Nucleation of superconductivity at a surface in a reversing magnetic field

The linearized Ginzburg–Landau operator H = −∂²/∂x² + (−i∂/∂y − A(x))² acts in the continuum half-plane, with ∂ψ/∂x = ½ψ at x = 0. The field B = A′ is −2 for 0 < x < 1.5 and 1 for x > 1.5, and A(0) = 0. Enclose E, the bottom of the spectrum.

Bounds are rounded outwards (lower ones down, upper ones up), and the least values of G and the parabolas' minima are rounded down. Gaps come from the printed numbers.

Here A = −2x and x − 4.5 in turn. For ψ = e^(iky)f(x), the potential for f is (A − k)², with lowest level E(k).

From above, take f = 9 + 16x − 4x² on 0 < x < 4.5, and 0 elsewhere.
x | ∫f² | ∫f′² | ∫Af² | ∫A²f²
0 to 1.5 | 2574/5 | 168 | −19359/20 | 74358/35
1.5 to 4.5 | 5688/5 | 336 | −2268 | 34992/7
The best k is ⟨A⟩ ≈ −1.95833, with energy 0.3050 + 4.3109 − 3.8351 + 0.0245 (the last from the boundary), so E ≤ 0.806.

At k = −2, for any continuous F, expanding ∫(f′ + Ff)² ≥ 0 bounds E(k) by the least of G = F′ − F² + (A + 2)².
x | F | G | least
0 to 0.25 | −0.5 − 1.08x | 2.67 − 9.08x + 2.8336x² | 0.577
0.25 to 0.5 | −0.8 + 0.12x | 3.48 − 7.808x + 3.9856x² | 0.572
0.5 to 0.75 | −1.08 + 0.68x | 3.5136 − 6.5312x + 3.5376x² | 0.605
0.75 to 1 | −1.14 + 0.76x | 3.4604 − 6.2672x + 3.4224x² | 0.591
1 to 1.25 | −1.1 + 0.72x | 3.51 − 6.416x + 3.4816x² | 0.575
1.25 to 1.5 | −0.65 + 0.36x | 3.9375 − 7.532x + 3.8704x² | 0.570
1.5 to 1.75 | −0.17 + 0.04x | 6.2611 − 4.9864x + 0.9984x² | 0.592
1.75 to 2 | −0.73 + 0.36x | 6.0771 − 4.4744x + 0.8704x² | 0.609
2 to 2.25 | −1.13 + 0.56x | 5.5331 − 3.7344x + 0.6864x² | 0.605
2.25 to 2.5 | −1.4 + 0.68x | 4.97 − 3.096x + 0.5376x² | 0.590
2.5 to 2.75 | −1.6 + 0.76x | 4.45 − 2.568x + 0.4224x² | 0.582
2.75 to 3 | −1.71 + 0.8x | 4.1259 − 2.264x + 0.36x² | 0.573
3 to 3.25 | −1.83 + 0.84x | 3.7411 − 1.9256x + 0.2944x² | 0.592
3.25 to 3.5 | −1.83 + 0.84x | 3.7411 − 1.9256x + 0.2944x² | 0.592
above 3.5 | −2.04 + 0.9x | 2.9884 − 1.328x + 0.19x² | 0.667
The boundary term has the right sign, as F(0) = −0.5 ≥ −0.5, so E(−2) ≥ 0.570, against an uncertified estimate of 0.737.

Outside −5.5 ≤ k ≤ 2.5, |A − k| ≥ 2.5 for 0 ≤ x ≤ 1.5. Any zero of A − k then has 2.5 magnetic lengths of uniform field on each side. Cut out with Neumann ends, that oscillator starts above 0.98|B|, and the potential is higher everywhere else, so E(k) ≥ 0.98. In between, E(k) − k² is a minimum of functions linear in k, so it's concave and lies above its chords. Fine step potentials bound E(k) at each node:
k | E(k) ≥ | parabola below E back to the last node (rounded) | its minimum
−5.5 | 10.256 | – | –
−2.7 | 1.007 | k² + 4.8968k + 6.9383 | 1.007 at −2.7
−2.2 | 0.751 | k² + 4.3880k + 5.5646 | 0.751 at −2.2
−2 | 0.736 | k² + 4.1250k + 4.9860 | 0.732 at −2.06
−1.9 | 0.744 | k² + 3.9800k + 4.6960 | 0.735 at −1.99
−1.6 | 0.811 | k² + 3.7233k + 4.2083 | 0.742 at −1.86
−1 | 0.971 | k² + 2.8667k + 2.8377 | 0.783 at −1.43
−0.2 | 0.999 | k² + 1.2350k + 1.2060 | 0.824 at −0.62
0.7 | 0.999 | k² − 0.5000k + 0.8590 | 0.796 at 0.25
1.6 | 0.999 | k² − 2.3000k + 2.1190 | 0.796 at 1.15
2.5 | 0.999 | k² − 4.1000k + 4.9990 | 0.796 at 2.05
The weakest stretch, −2.2 to −2, gives E ≥ 0.732.

Finite elements at k = −2.032 give E ≤ 0.73636. Adding nodes where the bound is weakest, with each E(k) bounded to five places:
nodes | weakest k | lower | gap/max abs(B) | seconds
2 | −0.92 | −11 | 5.9 | 0.5
4 | −2.22 | −0.6 | 0.67 | 0.8
7 | −2.39 | 0.58 | 0.078 | 1
11 | −2.06 | 0.7327 | 0.0018 | 2
13 | −2.04 | 0.73619 | 8.5e-5 | 2
With 13 nodes, the parabolas stay above the unrounded upper bound outside [−2.06, −2], so any minimizing k lies there.

At k = −2.032, ⟨x⟩ ≈ 2.00, ⟨(A − k)²⟩ ≈ 0.423 and E″ ≈ 1.0, and the regions hold 0.2936 and 0.7064 of the state (uncertified). The band dips at least 0.263 below the bulk Landau level 1.